A Delsarte–Yudin test of an eigenspace embedding of the locally Petersen Hall graph as a ground state of 1/(r² + 2) on S²⁵

N = 65 classical particles lie on the unit sphere in ℝ²⁶, and r is the chord between two. The energy E sums 1/(r² + 2) over all 2080 pairs, and E₀ is its minimum. The candidate is the vertices of the locally Petersen Hall graph, which is distance-regular with intersection array {10, 6, 4; 1, 2, 5}, projected on the eigenspace 0 of its adjacency matrix and normalized.

Bounds are rounded outwards (lower ones down, upper ones up). Unlike other decimals, differences from a bound (also as percentages) use its printed value.

A vertex has 10, 30, 24 others at graph distances 1, 2, 3. The eigenvalue equation for the inner products t_i at distance i reads 10t₁ = 0, 1 + 3t₁ + 6t₂ = 0, 2t₁ + 4t₂ + 4t₃ = 0, so they are 0, −1/6, 1/6. Their squares sum to 5/2 over all vertices, which confirms the dimension 65/(5/2) = 26.

With t = x·y = 1 − r²/2, a pair has f(t) = 1/(4 − 2t). The zonal polynomials of S²⁵ are P₁ = t, P₂ = (26t² − 1)/25, P₃ = (28t³ − 3t)/25, P₄ = (280t⁴ − 56t² + 1)/225, P₅ = (64t⁵ − 20t³ + t)/45, … Decimals are calculated from unrounded values, and then rounded.
t | partners n | f | P₂ | P₃ | P₄ | P₅
−1/6 | 30 | 3/13 | −1/90 | 2/135 | −11/7290 | −4/2187
0 | 10 | 1/4 | −1/25 | 0 | 1/225 | 0
1/6 | 24 | 3/11 | −1/90 | −2/135 | −11/7290 | 4/2187
So E/N = ½ Σ n f = 4567/572. The candidate's structure factors S_k = 1 + Σ n P_k are S₁ = 0, S₂ = 0, S₃ = 49/45, S₄ = 26/27, S₅ = 721/729, so it's a 2-design. Any configuration's S_k are sums of squares, and for h = Σ c_k P_k,
2E/N = 65c₀ − h(1) + Σ n (f − h) + Σ_(k≥1) c_k S_k.
A bound needs h ≤ f and c₁, c₂, … ≥ 0.

Interpolating f at its own −1/6, −1/6, 0, 0, 1/6, 1/6 gives Newton coefficients 3/13, 18/169, 9/169, 9/338, 27/1859, 162/20449, and h = 0.252469 + 0.12849 P₁ + (16785/265837) P₂ + 0.0301108 P₃ + (3645/286286) P₄ + (3645/654368) P₅. It proves E₀/N ≥ 7.9589, and misses the candidate by (c₃S₃ + c₄S₄ + c₅S₅)/2 ≈ 0.025.

In an ideal 3-design, the 64 partners would have Σt = −1, Σt² = 3/2, Σt³ = −1. Gauss quadrature puts them at the roots of 76t² + 50t − 1, that is at −0.6773, 0.0194, with weights 3.22, 60.78. Let h touch f nearby. The divided differences of f at −2/3, −2/3, 0, 0 are
order 0: 3/16, 3/16, 1/4, 1/4
order 1: 9/128, 3/32, 1/8
order 2: 9/256, 3/64
order 3: 9/512
Newton's products expand as
t + 2/3 = 2/3 + P₁
(t + 2/3)² = 113/234 + (4/3) P₁ + (25/26) P₂
(t + 2/3)²t = 2/39 + (139/252) P₁ + (50/39) P₂ + (25/28) P₃
So h = 1679/6656 + (1819/14336) P₁ + (375/6656) P₂ + (225/14336) P₃. The slack f − h = (9/512)(t + 2/3)²t²/(2 − t) is nonnegative on [−1, 1). Hence E₀/N ≥ (65c₀ − h(1))/2 = (65 × 1679/6656 − 231/512)/2, and
7.9726 ≤ E₀/N ≤ 7.9843.

These bounds differ by 0.0117, which is 12% of the 0.0948 saved over random positions. Of the slack, 7.3% comes from t = −1/6, 19.1% from t = 1/6 and 73.6% from S₃. The candidate is not a ground state: numerical descent reaches a verified E/N ≤ 7.9739, which is below the candidate's E/N by 0.0104, or 89% of the gap. So 7.9726 ≤ E₀/N ≤ 7.9739.

Lower degrees give 7.937 (degree 1, contacts at −0.016) and 7.968 (degree 2, contacts at −1, 0.008).